NH₅¹¹⁺ as a pentagonal pyramid: a lower bound from the local energy of a combination of Slater functions

An electron moves around these fixed nuclei, with positions (x, y, z) in bohr:
  1: charge 7 at (0, 0, 0.002)
  2: charge 1 at (0.238, 0, −0.152)
  3: charge 1 at (0.074, 0.227, −0.152)
  4: charge 1 at (−0.193, 0.14, −0.152)
  5: charge 1 at (−0.193, −0.14, −0.152)
  6: charge 1 at (0.074, −0.227, −0.152)
E is the ground-state energy. In atomic units, without the constant repulsion between the nuclei, H = −∇²/2 + V, where V is the sum over the nuclei of −(charge)/(distance from the nucleus). Write Δ for ∇².
A variational calculation with many Gaussians gives E ≈ −41.638 (computed). The task is to prove a lower bound without a basis set.

Terms that are alike share a coefficient, and are written as sums:
  Σ is over all the nuclei
  Σ_A is over nucleus 1
  Σ_B is over nuclei 2, 3, 4, 5 and 6
  Σ_K is over the pairs (1, 2), (1, 3), (1, 4), (1, 5) and (1, 6), 0.28 apart
  Σ_L is over the pairs (2, 3), (2, 6), (3, 4), (4, 5) and (5, 6), 0.28 apart
  Σ_T is over the triples (1, 2, 3), (1, 2, 6), (1, 3, 4), (1, 4, 5) and (1, 5, 6)
Inside a sum, a, b and d are the electron's distances from the first, second and third nucleus. So |∇a| = 1 and Δa = 2/a, and c = ∇a·∇b is the cosine of the angle between the directions to the two nuclei. Also r² = x² + y² + z².

For a positive function P, which may have cusps but no kink across a surface, the local energy of φ = P is
  W = Hφ/φ = V − ΔP/(2P).
For any state ψ, integration by parts gives ⟨ψ|H − W|ψ⟩ = ∫|∇ψ − ψ∇φ/φ|²/2 ≥ 0, so E ≥ inf W (Barta's inequality). If P is a linear combination of fixed functions, W ≥ a given bound is one linear constraint on the coefficients for each point, so the best bound comes from linear programs, and needs no integrals. Only a few constraints are active. Adding a multiple of f to P changes W at the rate ((V − W)f − Δf/2)/P. The sum of these rates, weighted by the active constraints' Lagrange multipliers, is the rate at which the best bound starts to change, so it gives the coefficient's sign. The exception is an f that outgrows P far away, as a negative coefficient would then make P negative. Limits are for ε → 0⁺. Where W diverges, the constraint is that its leading coefficient is not negative, and the rates are those of that coefficient. The rates use the printed coefficients. Multipliers and optimized values are only computed. The multipliers add up to 1, apart from those where W diverges, and negligible ones are left out. “Proved” means that P > 0 and W ≥ the bound were verified for all configurations by interval arithmetic on boxes, with 1/r as a coordinate far away, and with each pole bounded through its coefficient. Proved bounds are rounded down, and the gaps and their percentages come from the bounds and E as printed.

Far away, W tends to −k²/2 if P falls off as exp(−kr), so the bound can only approach E if k ≤ √(−2E) ≈ 9.13. Start with equal orbitals on all the nuclei, P = Σ(exp(−8.1a)). At a nucleus, W has a pole with coefficient 8.1/P minus the charge. For one nucleus of each kind:
  nucleus 1: P ≈ 1.502, coefficient −1.607
  nucleus 2: P ≈ 1.359, coefficient 4.960
A negative pole leaves W unbounded below, so this gives no bound.

Each new term comes from a scan of simple ones, with exponents and constants sized from the variational calculation. Every candidate in turn is added, with all the coefficients roughly optimized, and is set aside if that fails or makes them very large. One of the rest is picked by how close its bound comes to the computed E, with a penalty for a long formula. The other candidates shown are sampled afterwards, favouring those that gain, but leaving out any that beat it or nearly tie. Pairs of the candidates shown are tried too, though some may be skipped. A pair is kept only if it looks clearly better than those tried that include the term picked and have no tiny coefficient. The search also tries dropping a term that it added earlier. These tries are reported only when they are adopted.

Round 1. About 70 candidates are tried for a term βf, including these:
  f = Σ_B(exp(−8.1a)), Δf = Σ_B((65.61 − 16.2/a) exp(−8.1a)).
  f = Σ_L(ab exp(−7.5a − 7.5b)), Δf = Σ_L((2a/b + 2b/a − 15a(2 + c) − 15b(2 + c) + 2c + 112.5ab(1 + c)) exp(−7.5a − 7.5b)).
  f = Σ_K((a − b)² exp(−4.05a − 4.05b)), Δf = Σ_K((4(a − b)/a − 8.1(a − b)²/a − 4(a − b)/b − 8.1(a − b)²/b + 4(1 − c) + 32.805(1 + c)(a − b)²) exp(−4.05a − 4.05b)).
  f = Σ_T(abd exp(−2.7a − 2.7b − 2.7d)). It outgrows P far away, so β ≥ 0.
With all the coefficients optimized again:
  f | best β | bound
  Σ_B(exp(−8.1a)) | −0.96 | −49
  Σ_L(ab exp(−7.5a − 7.5b)) | −60 | −83
  Σ_K((a − b)² exp(−4.05a − 4.05b)) | 5.6 | −73
  Σ_T(abd exp(−2.7a − 2.7b − 2.7d)) | no bound
Keep Σ_B(exp(−8.1a)), so that P = Σ(exp(−8.1a)) + β Σ_B(exp(−8.1a)).
With β = −0.96, E ≥ −49.2 is proved, which leaves a gap of 7.6 to the computed E.
At the optimum, the active constraint is:
  (1) (0.101, 0, −0.154), 0.14 from nucleus 2: multiplier 1

Round 2. About 70 candidates are tried for a term γf, including these:
  f = Σ_K((a − b) exp(−8.1a)), Δf = Σ_K((2/a − 16.2(a − b)/a − 2/b + 16.2(c − 1) + 65.61(a − b)) exp(−8.1a)).
  f = Σ_K(exp(−1.62a − 6.48b)), Δf = Σ_K((−3.24/a − 12.96/b + 2.6244(17 + 8c)) exp(−1.62a − 6.48b)).
  f = Σ_K(a exp(−8.1b)), Δf = Σ_K((2/a − 16.2a/b + 65.61a − 16.2c) exp(−8.1b)). It outgrows P far away, so γ ≥ 0.
  f = z exp(−8.1√(0.1 + r²))/(0.1 + r²), Δf = (−40.5z/((0.1 + r²)√(0.1 + r²)) − 10z/(0.1 + r²)² + 65.61r²z/(0.1 + r²)² + 40.5r²z/((0.1 + r²)²√(0.1 + r²)) + 8r²z/(0.1 + r²)³) exp(−8.1√(0.1 + r²)).
  f = Σ_L((a − b) exp(−8.1a) + (b − a) exp(−8.1b)), Δf = Σ_L((2/a − 16.2(a − b)/a − 2/b + 16.2(c − 1) + 65.61(a − b)) exp(−8.1a) + (−2/a + 2/b − 16.2(b − a)/b + 16.2(c − 1) + 65.61(b − a)) exp(−8.1b)).
  f = Σ_K(exp(−4.05a − 4.05b)), Δf = Σ_K((−8.1/a − 8.1/b + 32.805(1 + c)) exp(−4.05a − 4.05b)).
With all the coefficients optimized again:
  f | rate at (1) | best γ | bound
  Σ_K((a − b) exp(−8.1a)) | 27 | 0.15 | −44.9
  Σ_K(exp(−1.62a − 6.48b)) | 32 | 0.21 | −45.9
  Σ_K(a exp(−8.1b)) | −19 | no gain (meaning under about 1% of what is left to gain)
  z exp(−8.1√(0.1 + r²))/(0.1 + r²) | −12 | −0.32 | −46.1
  Σ_L((a − b) exp(−8.1a) + (b − a) exp(−8.1b)) | 34 | 0.051 | −47.8
  Σ_K(exp(−4.05a − 4.05b)) | 51 | 0.22 | −43.4
Keep Σ_K(exp(−4.05a − 4.05b)), so that P = Σ(exp(−8.1a)) + β Σ_B(exp(−8.1a)) + γ Σ_K(exp(−4.05a − 4.05b)).
With γ = 0.219 and β = −1.006, E ≥ −43.49 is proved, which leaves a gap of 1.9.
At the optimum, the active constraints are:
  (1) (0, 0, −0.1), 0.10 from nucleus 1: multiplier 0.993
  (2) (0, 0, 0.06), 0.058 from nucleus 1: multiplier 0.007
  (3) (0.238 + ε, 0, −0.152), on nucleus 2: the coefficient of 1/ε in W, multiplier 1.5

Round 3. So far k = 8.1. Try other values in P = Σ(exp(−ka)) + β Σ_B(exp(−ka)) + γ Σ_K(exp(−0.5ka − 0.5kb)), optimizing the coefficients for each:
  k = 6.5: −52.56
  k = 7.3: −46.28
  k = 7.9: −44.04
  k = 8.1: −43.45
  k = 8.5: −43.32
  k = 9.1: −45.57
Keep k = 8.5, so that P = Σ(exp(−8.5a)) + β Σ_B(exp(−8.5a)) + γ Σ_K(exp(−4.25a − 4.25b)).
With γ = 0.262 and β = −1.01, E ≥ −43.36 is proved, which leaves a gap of 1.7.

Round 4. About 70 candidates are tried for a term δf, including these:
  f = Σ_L(exp(−8.5b)/(0.2 + a) + exp(−8.5a)/(0.2 + b)), Δf = Σ_L((−17/(a(0.2 + b)) + 72.25/(0.2 + b) − 2/(b(0.2 + b)²) + 17c/(0.2 + b)² + 2/(0.2 + b)³) exp(−8.5a) + (−17/(b(0.2 + a)) + 72.25/(0.2 + a) − 2/(a(0.2 + a)²) + 17c/(0.2 + a)² + 2/(0.2 + a)³) exp(−8.5b)).
  f = Σ_K(exp(−8.5a)/(0.2 + b)), Δf = Σ_K((−17/(a(0.2 + b)) + 72.25/(0.2 + b) − 2/(b(0.2 + b)²) + 17c/(0.2 + b)² + 2/(0.2 + b)³) exp(−8.5a)).
  f = Σ_K(exp(−10a − 10b)), Δf = Σ_K((−20/a − 20/b + 200 + 200c) exp(−10a − 10b)).
  f = Σ_A(exp(−15a)), Δf = Σ_A((225 − 30/a) exp(−15a)).
  f = Σ_A(a exp(−8.5a)), Δf = Σ_A((2/a − 34 + 72.25a) exp(−8.5a)). It outgrows P far away, so δ ≥ 0.
  f = Σ_T(exp(−2.9a − 2.9b − 2.9d)).
With all the coefficients optimized again:
  f | best δ | bound
  Σ_L(exp(−8.5b)/(0.2 + a) + exp(−8.5a)/(0.2 + b)) | −0.0071 | −43.25
  Σ_K(exp(−8.5a)/(0.2 + b)) | −0.0085 | −43.07
  Σ_K(exp(−10a − 10b)) | −0.084 | −42.90
  Σ_A(exp(−15a)) | −0.058 | −43.08
  Σ_A(a exp(−8.5a)) | 0.36 | −43.11
  Σ_T(exp(−2.9a − 2.9b − 2.9d)) | 0.067 | −43.19
Keep Σ_K(exp(−10a − 10b)), so that P = Σ(exp(−8.5a)) + β Σ_B(exp(−8.5a)) + γ Σ_K(exp(−4.25a − 4.25b)) + δ Σ_K(exp(−10a − 10b)).
With δ = −0.09, γ = 0.27 and β = −1.007, E ≥ −42.93 is proved, which leaves a gap of 1.3.
At the optimum, the active constraints are:
  (1) (0, 0, −0.12), 0.12 from nucleus 1: multiplier 0.64
  (2) (0, 0, 0.14), 0.14 from nucleus 1: multiplier 0.36
  (3) (0.238 + ε, 0, −0.152), on nucleus 2: the coefficient of 1/ε in W, multiplier 0.91

Round 5. About 70 candidates are tried for a term ηf, including these:
  f = Σ_B(a exp(−15a)), Δf = Σ_B((2/a − 60 + 225a) exp(−15a)).
  f = Σ_K(exp(−8.5b)/(0.5 + a)), Δf = Σ_K((−17/(b(0.5 + a)) + 72.25/(0.5 + a) − 2/(a(0.5 + a)²) + 17c/(0.5 + a)² + 2/(0.5 + a)³) exp(−8.5b)).
  f = Σ_K(exp(−7.5a − 7.5b)), Δf = Σ_K((−15/a − 15/b + 112.5(1 + c)) exp(−7.5a − 7.5b)).
  f = Σ_K((a − b) exp(−8.5a)), Δf = Σ_K((2/a − 2/b − 34 + 17b/a + 72.25a − 72.25b + 17c) exp(−8.5a)).
  f = Σ_K(exp(−4.25a − 8.5b)), Δf = Σ_K((−8.5/a − 17/b + 18.0625(5 + 4c)) exp(−4.25a − 8.5b)).
  f = Σ_B(a² exp(−20a)), Δf = Σ_B((6 − 120a + 400a²) exp(−20a)).
With all the coefficients optimized again:
  f | rates at (1), (2), (3) | weighted sum | best η | bound
  Σ_B(a exp(−15a)) | −2.1, −0.88, −4.4 | −5.7 | −0.051 | −42.70
  Σ_K(exp(−8.5b)/(0.5 + a)) | −39, −25, 40 | 2.4 | 0.026 | −42.82
  Σ_K(exp(−7.5a − 7.5b)) | 4.5, −11, 3.2 | 1.8 | 0.065 | −42.81
  Σ_K((a − b) exp(−8.5a)) | 16, −13, 0.41 | 5.9 | 0.074 | −42.51
  Σ_K(exp(−4.25a − 8.5b)) | −3.3, −10, 9.5 | 2.9 | 0.034 | −42.82
  Σ_B(a² exp(−20a)) | −0.14, −0.069, −0.0028 | −0.12 | −1.3 | −42.76
Keep Σ_K((a − b) exp(−8.5a)), so that P = Σ(exp(−8.5a)) + β Σ_B(exp(−8.5a)) + γ Σ_K(exp(−4.25a − 4.25b)) + δ Σ_K(exp(−10a − 10b)) + η Σ_K((a − b) exp(−8.5a)).
With η = 0.07, δ = −0.12, γ = 0.183 and β = −0.997, E ≥ −42.54 is proved, which leaves a gap of 0.90.
At the optimum, the active constraints are:
  (1) (0, 0, 0.15), 0.15 from nucleus 1: multiplier 0.6
  (2) (0.124, 0, −0.098), 0.13 from nucleus 2: multiplier 0.31
  (3) (0, 0, −0.3), 0.28 from nuclei 2, 3, 4, 5 and 6: multiplier 0.09
  (4) (0.238 + ε, 0, −0.152), on nucleus 2: the coefficient of 1/ε in W, multiplier 0.44

Round 6. About 70 candidates are tried for a term ζf, including these:
  f = Σ_A(exp(−8.5a)/(0.5 + a)), Δf = Σ_A((−17/(a(0.5 + a)) + 72.25/(0.5 + a) − 2/(a(0.5 + a)²) + 17/(0.5 + a)² + 2/(0.5 + a)³) exp(−8.5a)).
  f = Σ_L(exp(−8.5a − 4.25b) + exp(−4.25a − 8.5b)), Δf = Σ_L((−17/a − 8.5/b + 18.0625(5 + 4c)) exp(−8.5a − 4.25b) + (−8.5/a − 17/b + 18.0625(5 + 4c)) exp(−4.25a − 8.5b)).
  f = z² exp(−8.5√(0.03 + r²))/(0.03 + r²), Δf = (2/(0.03 + r²) − 59.5z²/((0.03 + r²)√(0.03 + r²)) − 14z²/(0.03 + r²)² + 72.25r²z²/(0.03 + r²)² + 42.5r²z²/((0.03 + r²)²√(0.03 + r²)) + 8r²z²/(0.03 + r²)³) exp(−8.5√(0.03 + r²)).
  f = Σ_K(exp(−8.5a − 4.25b)), Δf = Σ_K((−17/a − 8.5/b + 18.0625(5 + 4c)) exp(−8.5a − 4.25b)).
  f = Σ_B(a² exp(−8.5a)), Δf = Σ_B((6 − 51a + 72.25a²) exp(−8.5a)). It outgrows P far away, so ζ ≥ 0.
  f = Σ_L((a + b)² exp(−4.25a − 4.25b)), Δf = Σ_L((4(a + b)/a − 8.5(a + b)²/a + 4(a + b)/b − 8.5(a + b)²/b + 4(1 + c) − 34(1 + c)(a + b) + 36.125(1 + c)(a + b)²) exp(−4.25a − 4.25b)). It outgrows P far away, so ζ ≥ 0.
  f = Σ_A(a exp(−15a)), Δf = Σ_A((2/a − 60 + 225a) exp(−15a)).
With all the coefficients optimized again:
  f | rates at (1), (2), (3), (4) | weighted sum | best ζ | bound
  Σ_A(exp(−8.5a)/(0.5 + a)) | −1.9, −12, −9.0, −0.62 | −5.9 | −0.028 | −42.38
  Σ_L(exp(−8.5a − 4.25b) + exp(−4.25a − 8.5b)) | −12, −0.092, −30, 27 | 2.0 | no gain
  z² exp(−8.5√(0.03 + r²))/(0.03 + r²) | 20, 2.1, 9.4, −0.068 | 13 | 0.036 | −42.27
  Σ_K(exp(−8.5a − 4.25b)) | −18, 14, −15, 1.1 | −7.3 | −0.033 | −42.36
  Σ_B(a² exp(−8.5a)) | −0.63, −1.2, 4.3, −0.13 | −0.42 | no gain
  Σ_L((a + b)² exp(−4.25a − 4.25b)) | −2.6, −5.7, 14, −1.3 | −2.6 | no gain
  Σ_A(a exp(−15a)) | 1.2, 0.47, −0.48, −0.022 | 0.81 | 0.11 | −42.43
Keep z² exp(−8.5√(0.03 + r²))/(0.03 + r²), so that P = Σ(exp(−8.5a)) + β Σ_B(exp(−8.5a)) + γ Σ_K(exp(−4.25a − 4.25b)) + δ Σ_K(exp(−10a − 10b)) + η Σ_K((a − b) exp(−8.5a)) + ζz² exp(−8.5√(0.03 + r²))/(0.03 + r²).
With ζ = 0.04, η = 0.09, δ = −0.104, γ = 0.164 and β = −0.997, E ≥ −42.29 is proved, which leaves a gap of 0.65.
At the optimum, the active constraints are:
  (1) (0.09, 0, 0.05), 0.10 from nucleus 1: multiplier 0.53
  (2) (0, 0, −0.34), 0.30 from nuclei 2, 3, 4, 5 and 6: multiplier 0.26
  (3) (0.15, 0, −0.1), 0.10 from nucleus 2: multiplier 0.21
  (4) (0.238 + ε, 0, −0.152), on nucleus 2: the coefficient of 1/ε in W, multiplier 0.46

Round 7. About 70 candidates are tried for a term κf, including these:
  f = z exp(−15√(0.03 + r²)), Δf = (225r²z/(0.03 + r²) + 15r²z/((0.03 + r²)√(0.03 + r²)) − 75z/√(0.03 + r²)) exp(−15√(0.03 + r²)).
  f = Σ_K(b² exp(−8.5a)), Δf = Σ_K((6 − 17b²/a + 72.25b² − 34bc) exp(−8.5a)). It outgrows P far away, so κ ≥ 0.
  f = Σ_L(ab exp(−10a − 10b)), Δf = Σ_L((2a/b + 2b/a − 20a(2 + c) − 20b(2 + c) + 2c + 200ab(1 + c)) exp(−10a − 10b)).
  f = Σ_B(a exp(−15a)).
  f = Σ_L((a + b) exp(−4.25a − 4.25b)), Δf = Σ_L((2/a − 8.5(a + b)/a + 2/b − 8.5(a + b)/b − 17(1 + c) + 36.125(1 + c)(a + b)) exp(−4.25a − 4.25b)). It outgrows P far away, so κ ≥ 0.
With all the coefficients optimized again:
  f | rates at (1), (2), (3), (4) | weighted sum | best κ | bound
  z exp(−15√(0.03 + r²)) | 0.50, 0.013, −0.40, 0.0059 | 0.19 | 0.26 | −42.25
  Σ_K(b² exp(−8.5a)) | 2.0, −0.87, −6.8, −0.29 | −0.73 | no gain
  Σ_L(ab exp(−10a − 10b)) | −0.10, −0.10, 0.16, −0.19 | −0.13 | −1.1 | −42.16
  Σ_B(a exp(−15a)) | −1.9, −2.8, 2.9, −5.6 | −3.7 | −0.056 | −42.21
  Σ_L((a + b) exp(−4.25a − 4.25b)) | −13.4, 33.6, −1.60, −0.782 | 0.94 | no gain
Keep Σ_L(ab exp(−10a − 10b)), so that P = Σ(exp(−8.5a)) + β Σ_B(exp(−8.5a)) + γ Σ_K(exp(−4.25a − 4.25b)) + δ Σ_K(exp(−10a − 10b)) + η Σ_K((a − b) exp(−8.5a)) + ζz² exp(−8.5√(0.03 + r²))/(0.03 + r²) + κ Σ_L(ab exp(−10a − 10b)).
With κ = −1.1, ζ = 0.03, η = 0.06, δ = −0.11, γ = 0.2 and β = −1.0048, E ≥ −42.18 is proved, which leaves a gap of 0.54.
At the optimum, the active constraints are:
  (1) (0.096, 0, 0.067), 0.12 from nucleus 1: multiplier 0.67
  (2) (0.15, 0, −0.11), 0.098 from nucleus 2: multiplier 0.28
  (3) (0.278, 0, −0.235), 0.092 from nucleus 2: multiplier 0.05
  (4) (0.238 + ε, 0, −0.152), on nucleus 2: the coefficient of 1/ε in W, multiplier 0.047

Round 8. About 60 candidates are tried for a term νf, including these:
  f = Σ_K((a − b)² exp(−4.25a − 4.25b)), Δf = Σ_K((4(a − b)/a − 8.5(a − b)²/a − 4(a − b)/b − 8.5(a − b)²/b + 4(1 − c) + 36.125(1 + c)(a − b)²) exp(−4.25a − 4.25b)).
  f = Σ_B(a exp(−15a)).
  f = Σ_L((a − b)² exp(−4.25a − 4.25b)), Δf = Σ_L((4(a − b)/a − 8.5(a − b)²/a − 4(a − b)/b − 8.5(a − b)²/b + 4(1 − c) + 36.125(1 + c)(a − b)²) exp(−4.25a − 4.25b)).
  f = Σ_K(exp(−8.5a − 4.25b)).
  f = z² exp(−15√(0.03 + r²)), Δf = (2 + 225r²z²/(0.03 + r²) + 15r²z²/((0.03 + r²)√(0.03 + r²)) − 105z²/√(0.03 + r²)) exp(−15√(0.03 + r²)).
  f = Σ_K(exp(−4.25a − 8.5b)).
  f = Σ_A(a exp(−15a)).
With all the coefficients optimized again:
  f | rates at (1), (2), (3), (4) | weighted sum | best ν | bound
  Σ_K((a − b)² exp(−4.25a − 4.25b)) | 1.0, −3.9, 7.8, 1.3 | 0.029 | no gain
  Σ_B(a exp(−15a)) | −1.5, 3.3, 21, −5.3 | 0.72 | no gain
  Σ_L((a − b)² exp(−4.25a − 4.25b)) | −0.51, −0.40, 14, 2.6 | 0.37 | 0.022 | −42.15
  Σ_K(exp(−8.5a − 4.25b)) | −8.8, 13, −14, 1.1 | −2.9 | −0.031 | −42.11
  z² exp(−15√(0.03 + r²)) | −0.021, 0.022, 0.0091, −0.00085 | −0.0075 | −4.2 | −42.14
  Σ_K(exp(−4.25a − 8.5b)) | −12, 38, 15, 11 | 3.9 | 0.013 | −42.13
  Σ_A(a exp(−15a)) | 1.6, 0.0048, −0.55, −0.021 | 1.0 | 0.12 | −42.04
Keep Σ_A(a exp(−15a)), so that P = Σ(exp(−8.5a)) + β Σ_B(exp(−8.5a)) + γ Σ_K(exp(−4.25a − 4.25b)) + δ Σ_K(exp(−10a − 10b)) + η Σ_K((a − b) exp(−8.5a)) + ζz² exp(−8.5√(0.03 + r²))/(0.03 + r²) + κ Σ_L(ab exp(−10a − 10b)) + ν Σ_A(a exp(−15a)).
With ν = 0.12, κ = −1.2, ζ = 0.03, η = 0.06, δ = −0.123, γ = 0.2115 and β = −1.0054, E ≥ −42.05 is proved, which leaves a gap of 0.41.

In all, P = Σ(exp(−8.5a)) − 1.0054 Σ_B(exp(−8.5a)) + 0.2115 Σ_K(exp(−4.25a − 4.25b)) − 0.123 Σ_K(exp(−10a − 10b)) + 0.06 Σ_K((a − b) exp(−8.5a)) + 0.03z² exp(−8.5√(0.03 + r²))/(0.03 + r²) − 1.2 Σ_L(ab exp(−10a − 10b)) + 0.12 Σ_A(a exp(−15a))
gives E ≥ −42.05. The gap is 0.99% of the binding energy, −E.